Two-sided bounds on the ionization energies of nitramide

Nitramide, H₂N₂O₂, has the SMILES N[N+](=O)[O-], whose order numbers its heavy atoms. The conformer taken has these (x, y, z) in Å: N1 (0, 0.22, −0.74), N2 (0, 0.06, 0.64), O3 (1.10, 0.03, 1.18), O4 (−1.10, 0.02, 1.18), H on N1 (−0.86, −0.16, −1.13), H on N1 (0.86, −0.16, −1.13). Ĥ is the Coulomb Hamiltonian of 20 electrons (12 more are frozen) in 12 orbitals: 7a² 8a² 9a² 10a² 11a² 12a² 13a² 14a² 15a² 16a² of Hartree–Fock (RHF) in cc-pVDZ, and the lowest 2 of the 6 virtual combinations closest to the STO-3G space. Its rounded integrals define a finite-basis problem, not the continuum one. Energies are in eV, with totals counted from E(RHF) = −259.662 Eh. The Fock levels are 7a −34.75 (50% on N1), 8a −25.04 (29% on N1), 9a −21.38, 10a −21.16 (36% on N1), 11a −20.26 (50% on N2), 12a −18.86, 13a −14.25, 14a −13.56 (50% on O3), 15a −13.33 (68% on N1), 16a −12.58, 17a 3.97 (47% on N2) and 18a 12.25 (43% on N1). Percentages are uncertified weights of orbitals on atoms and, below, of vectors in excitations i → a of the RHF determinant (only the largest are listed).

ψ is the lowest of 1716 ¹A states (in C₁). Bound the vertical ionization energies I₁ ≤ I₂ ≤ …, counted within each symmetry, to ²A states of H₂N₂O₂⁺ in the same orbitals, with trial spaces of up to n + 1 holes and n particles (1h, 2h1p, …) and sharp floors under higher levels. Bounds are rounded outwards. Widths are taken from the printed bounds; other table entries, intermediate steps and diagnostics use unrounded values.

As exceptions, the intervals for I + ε and comparisons between bounds come from the printed numbers. In the tables, the Ritz value θ₁ is an upper bound, and so is rounded up.

A converged Temple bound fixes ψ's energy at −1.7640. Counted from there, Ritz values θ_j are upper bounds on I_j. Let W be the Gram matrix of their residuals, with W₁₁ = σ₁². Let β_m be level m + 1, rounded down after an untimed diagonalization and proved by a Cholesky factorization, so that I_(m+1) ≥ β_m. If θ_m < β_m, the eigenvalues of the m×m matrix θ_j δ_jk − W_jk/√((β_m − θ_j)(β_m − θ_k)) are lower bounds on I₁ to I_m (Lehmann; Temple for m = 1).

²A has 8580 states, beginning with 83% 16a hole, 80% 14a hole, 76% 15a hole and 73% 13a hole, and β₁ = 11.21, β₂ = 11.48 and β₃ = 12.03. The bare 16a hole has θ = 12.581 + 1.764, and 41% of its variance is from 2h1p terms; its largest part is 17% 11a 16a → 17a. At 4h3p, θ₁ = 11.051, θ₂ = 11.229, W₁₁ = 1.143, W₂₂ = 1.384 and |W₁₂| = 0.001752. Temple gives I₁ ≥ 11.051 − 1.143/(11.21 − 11.051) > 3.84. For m = 2 the diagonal is 11.051 − 1.143/0.429 = 8.39 and 11.229 − 1.384/0.251 = 5.72, and the coupling 0.001752/√(0.429×0.251) = 0.00534, so I₁ ≥ 5.72 and I₂ ≥ 8.38.
space | size | ms | θ₁ | σ₁ | I₁ ≥ (m = 1) | I₁ ≥ (m = 2) | I₁ ≥ (m = 3) | I₂ without β₁ | I₃ without β₂
1h | 10 | 160 | 14.35 | 9.16 | – | – | – | ≤ 15.10 | ≤ 15.33
2h1p | 210 | 160 | 12.58 | 7.58 | – | – | – | ≤ 12.91 | ≤ 13.29
3h2p | 1650 | 580 | 11.15 | 2.57 | −95.97 | −62.88 | −11.35 | [−1.82, 11.37] | [3.64, 11.65]
4h3p | 5280 | 15000 | 11.06 | 1.07 | 3.84 | 5.72 | 8.85 | [9.50, 11.23] | [9.88, 11.51]
At 4h3p, m = 3 is 3.3 times as tight as Temple.

The best bounds, including those from β, compare with Koopmans' theorem (ε is the Fock level, as rounded) as follows, for the distinct tabulated levels enclosed to within 2 eV:
state | largest part | I | width/I | Koopmans' −ε | I + ε
2 ²A | 80% 14a hole | [11.21, 11.23] | 0.18% | 13.56 | [−2.35, −2.33]
3 ²A | 76% 15a hole | [11.48, 11.51] | 0.26% | 13.33 | [−1.85, −1.82]

So 2 ²A lies at least 0.25 eV below 3 ²A, against Koopmans' order.